Slicing a valley into transverse oscillators

(a) A particle in two dimensions has H = −∇² + V with V = x⁴/2 + 2x³ + 36(y − x²/4)² (ħ²/2m = 1). E₀ is its lowest energy. Bound E₀ from below by solving for y at fixed x, and from above by a trial state.
(b) As in (a), with V = 3x⁴ + 2x³ + 36(y − x²/4)².
(c) As in (a), with V = 4x⁴ + 2x³ + 36(y − x²/4)².

Bounds are rounded outwards (lower ones down, upper ones up). Gaps and percentages come from the rounded numbers as printed.

(a) At fixed x the y oscillator has energy at least 6. So E₀ is at least the lowest level of a particle on the line, for which now V = x⁴/2 + 2x³ + 6. For real W(x), integrating ‖ψ′ + Wψ‖² by parts gives H = A†A + U, with A = d/dx + W and U = V + W′ − W². As A†A ≥ 0, E₀ ≥ inf U, and a number lies under U if the difference can be written with no negative term.

With W = ax², U = (1/2 − a²)x⁴ + 2x³ + 2ax + 6, and inf U is largest near a = −0.0369. For W = −x²/10,
  W′ = −x/5 and W² = x⁴/100
  U = 49x⁴/100 + 2x³ − x/5 + 6
  U + 8 = 49x⁴/100 + 2x³ − x/5 + 14 = (x + 3)²[(49/100)(x − 47/49)² + 7929/71050] + (484/725)(x + 161/44)² ≥ 0
so E₀ ≥ −8.

With W = bx² + a, U = (1/2 − b²)x⁴ + 2x³ − 2abx² + 2bx + 6 − a², and inf U is largest near a = 3.34 and b = −0.396. For W = 3 − x²/3,
  W′ = −2x/3 and W² = x⁴/9 − 2x² + 9
  U = 7x⁴/18 + 2x³ + 2x² − 2x/3 − 3
  U + 45/8 = 7x⁴/18 + 2x³ + 2x² − 2x/3 + 21/8 = (7/18)(x² + 18x/7 − 1)² + (13/63)(x + 42/13)² + 77/936 ≥ 0
so E₀ ≥ −45/8 > −5.7.

With W = kx² + bx + a, U = (1/2 − k²)x⁴ + (2 − 2bk)x³ − (2ak + b²)x² + (2k − 2ab)x − a² + b + 6, and inf U is largest near a = 2.55, b = −1.09 and k = −0.674. For W = −x²/2 − x/2 + 3,
  W′ = −x − 1/2 and W² = x⁴/4 + x³/2 − 11x²/4 − 3x + 9
  U = x⁴/4 + 3x³/2 + 11x²/4 + 2x − 7/2
  U + 41/8 = x⁴/4 + 3x³/2 + 11x²/4 + 2x + 13/8 = (1/4)(x² + 3x + 1/2)² + (1/4)(x + 5/2)² ≥ 0
so E₀ ≥ −41/8 > −5.2.

Upper bound, in the plane. Under ψ², let x and y − κx²/4 be independent Gaussians with variances α and β, and means x₀ and 0. The Gaussian has ⟨H⟩ = 1/(4α) + 1/(4β) + κ²(x₀² + α)/(16β) + x₀⁴/2 + 2x₀³ + 3x₀²α + 6x₀α + 3α²/2 + 36β + (1 − κ)²(9x₀⁴/4 + 27x₀²α/2 + 27α²/4), and α = 1/5, β = 3/20, κ = 1 and x₀ = −14/5 give E₀ ≤ 5/4 + 5/3 + 67/20 − 14709/1250 + 27/5 = −377/3750 < −0.1.

So −5.2 ≤ E₀ ≤ −0.1, a gap of 41% of the zero-point energy (12.4). Numerically (uncertified) E₀ ≈ −1.14. On the same scale the lower bounds −8.0, −5.7 and −5.2 miss it by 55%, 37% and 33%, and the upper by 8.4%. The problem on the line has its level near −4.60, so slicing causes 85% of the best lower bound's miss.

(b) At fixed x the y oscillator has energy at least 6. So E₀ is at least the lowest level of a particle on the line, for which now V = 3x⁴ + 2x³ + 6.

With W = ax, U = 3x⁴ + 2x³ − a²x² + a + 6, and inf U is largest near a = 0.970. For W = x,
  W′ = 1 and W² = x²
  U = 3x⁴ + 2x³ − x² + 7
  U − 13/2 = 3x⁴ + 2x³ − x² + 1/2 = 3(x² + x/3 − 1/3)² + (2/3)(x + 1/2)² ≥ 0
so E₀ ≥ 13/2 = 6.5.

With W = bx + a, U = 3x⁴ + 2x³ − b²x² − 2abx − a² + b + 6, and inf U is largest near a = 0.263 and b = 1.33. For W = 5x/4 + 1/4,
  W′ = 5/4 and W² = 25x²/16 + 5x/8 + 1/16
  U = 3x⁴ + 2x³ − 25x²/16 − 5x/8 + 115/16
  U − 41/6 = 3x⁴ + 2x³ − 25x²/16 − 5x/8 + 17/48 = 3(x² + x/3 − 1/3)² + (1/48)(x + 1)² + x²/12 ≥ 0
so E₀ ≥ 41/6 > 6.833.

Upper bound, in the plane. The Gaussian has ⟨H⟩ = 1/(4α) + 1/(4β) + κ²(x₀² + α)/(16β) + 3x₀⁴ + 2x₀³ + 18x₀²α + 6x₀α + 9α² + 36β + (1 − κ)²(9x₀⁴/4 + 27x₀²α/2 + 27α²/4), and α = 1/4, β = 1/12, κ = 2/3 and x₀ = −1/6 give E₀ ≤ 1 + 3 + 5/54 + 31/72 + 3 + 149/2592 = 19649/2592 < 7.581.

So 6.833 ≤ E₀ ≤ 7.581, a gap of 9.9% of the zero-point energy (7.58). Numerically (uncertified) E₀ ≈ 7.5161. On the same scale the lower bounds 6.500 and 6.833 miss it by 13% and 9.0%, and the upper by 0.86%. The problem on the line has its level near 7.3930, so slicing causes 18% of the best lower bound's miss.

(c) At fixed x the y oscillator has energy at least 6. So E₀ is at least the lowest level of a particle on the line, for which now V = 4x⁴ + 2x³ + 6.

With W = ax, U = 4x⁴ + 2x³ − a²x² + a + 6, and inf U is largest near a = 1.19. For W = x,
  W′ = 1 and W² = x²
  U = 4x⁴ + 2x³ − x² + 7
  U − 20/3 = 4x⁴ + 2x³ − x² + 1/3 = 4(x² + x/4 − 1/4)² + (3/4)(x + 1/3)² ≥ 0
so E₀ ≥ 20/3 > 6.666.

With W = bx + a, U = 4x⁴ + 2x³ − b²x² − 2abx − a² + b + 6, and inf U is largest near a = 0.209 and b = 1.51. For W = 3x/2 + 1/4,
  W′ = 3/2 and W² = 9x²/4 + 3x/4 + 1/16
  U = 4x⁴ + 2x³ − 9x²/4 − 3x/4 + 119/16
  U − 349/50 = 4x⁴ + 2x³ − 9x²/4 − 3x/4 + 183/400 = 4(x² + x/4 − 1/3)² + (1/6)(x − 1/4)² + 19/7200 ≥ 0
so E₀ ≥ 349/50 = 6.98.

Upper bound, in the plane. The Gaussian has ⟨H⟩ = 1/(4α) + 1/(4β) + κ²(x₀² + α)/(16β) + 4x₀⁴ + 2x₀³ + 24x₀²α + 6x₀α + 12α² + 36β + (1 − κ)²(9x₀⁴/4 + 27x₀²α/2 + 27α²/4), and α = 5/24, β = 1/12, κ = 2/3 and x₀ = −1/8 give E₀ ≤ 6/5 + 3 + 43/576 + 1351/3072 + 3 + 1843/49152 < 7.752.

So 6.980 ≤ E₀ ≤ 7.752, a gap of 10% of the zero-point energy (7.72). Numerically (uncertified) E₀ ≈ 7.6936. On the same scale the lower bounds 6.666 and 6.980 miss it by 13% and 9.2%, and the upper by 0.76%. The problem on the line has its level near 7.5933, so slicing causes 14% of the best lower bound's miss.